Energy bounds for the spin-1 Heisenberg chain with bonds from the substitution A → AABB, B → AA

An infinite chain has spins Sₙ of length 1 (ħ = 1). A bond of type A adds −Sₙ·Sₙ₊₁ to H, and one of type B adds Sₙ·Sₙ₊₁. Each site adds 0.5 (Sᶻₙ)². The letters are those of the infinite word that A → AABB, B → AA generates. Bound the ground-state energy per site, e.

Bounds are rounded outwards (lower ones down, upper ones up). Gaps come from the printed bounds.

The word begins AABBAABBAAAAAABBAABBAAAA. The letter counts transform by [[2, 2], [2, 0]], with leading eigenvalue 1 + √5, so A and B have frequencies (−1 + √5)/2 and (3 − √5)/2. Counting longer words in the substituted ones gives theirs likewise. Share each term equally among the windows of three spins that hold it. H is the sum of the windows' operators, so e is at least the mean of their lowest levels.

bonds | frequency | operator | lowest level
AA | (−5 + 3√5)/4 | −0.5 S₁·S₂ − 0.5 S₂·S₃ + (1/6) (Sᶻ₁)² + (1/6) (Sᶻ₂)² + (1/6) (Sᶻ₃)² | −0.8199
AB | (3 − √5)/4 | −0.5 S₁·S₂ + 0.5 S₂·S₃ + (1/6) (Sᶻ₁)² + (1/6) (Sᶻ₂)² + (1/6) (Sᶻ₃)² | −1.0995
BA | (3 − √5)/4 | 0.5 S₁·S₂ − 0.5 S₂·S₃ + (1/6) (Sᶻ₁)² + (1/6) (Sᶻ₂)² + (1/6) (Sᶻ₃)² | −1.0995
BB | (3 − √5)/4 | 0.5 S₁·S₂ + 0.5 S₂·S₃ + (1/6) (Sᶻ₁)² + (1/6) (Sᶻ₂)² + (1/6) (Sᶻ₃)² | −1.2678

So e ≥ −1.0123.

On four spins equal shares give −0.9709. Shares may depend on the word, if they still add up along the chain. These optimized and rounded ones do better:

bonds | frequency | operator | lowest level
AAA | −2 + √5 | −0.1 S₁·S₂ − 0.8 S₂·S₃ − 0.1 S₃·S₄ + 0.25 (Sᶻ₂)² + 0.25 (Sᶻ₃)² | −0.8072
AAB | (3 − √5)/4 | −0.1 S₁·S₂ − 0.05 S₂·S₃ + 0.1 (Sᶻ₂)² | −0.1160
ABB | (3 − √5)/4 | −0.85 S₁·S₂ + 0.65 S₂·S₃ + 0.35 S₃·S₄ + 0.15 (Sᶻ₁)² + 0.45 (Sᶻ₂)² + 0.25 (Sᶻ₃)² + 0.05 (Sᶻ₄)² | −1.8406
BAA | (3 − √5)/4 | −0.05 S₂·S₃ − 0.1 S₃·S₄ + 0.1 (Sᶻ₃)² | −0.1160
BBA | (3 − √5)/4 | 0.35 S₁·S₂ + 0.65 S₂·S₃ − 0.85 S₃·S₄ + 0.05 (Sᶻ₁)² + 0.25 (Sᶻ₂)² + 0.45 (Sᶻ₃)² + 0.15 (Sᶻ₄)² | −1.8406

So e ≥ −0.9380.

From above, cut the chain into blocks in symmetrized ground states, so that cut bonds average to zero. For example, open blocks have ground energies −0.732 for A, −1.414 for B, −2.257 for AAA, −2.735 for AAB and −2.998 for ABB. Optimized cuts give e ≤ −0.496 for blocks of up to 2 spins, −0.705 for 4, −0.756 for 6, −0.798 for 8 and −0.810 for 10. With up to six, the main blocks are AABBA (30% of the spins), BBAAA (24%) and ABBAA (16%). After 6 substitutions A and B become blocks of 1344 and 832 spins that tile the chain with the frequencies of A and B. On them, matrix-product states of bond dimension 16 have energies of at most −1204.95 and −746.36, so the mean energy over the mean length gives e ≤ −0.896.

In the optimized lower bounds below, each window may pass to the next any operator on their common spins, which can beat the shares printed above. A gap is the distance to −0.896, as a fraction of that bound's depth below the infinite-temperature energy of 1/3.

spins | words | equal shares | gap | optimized | gap | time
3 | 4 | −1.0123 | 9.5% | −0.993 | 7.9% | 0.4 s
4 | 5 | −0.9709 | 6.1% | −0.935 | 3.2% | 0.7 s
5 | 7 | −0.953 | 4.6% | −0.918 | 1.8% | 9 s

Hence −0.918 ≤ e ≤ −0.896. The lower bound comes from the optimized windows of five spins in this table, by a separate certificate that is not printed.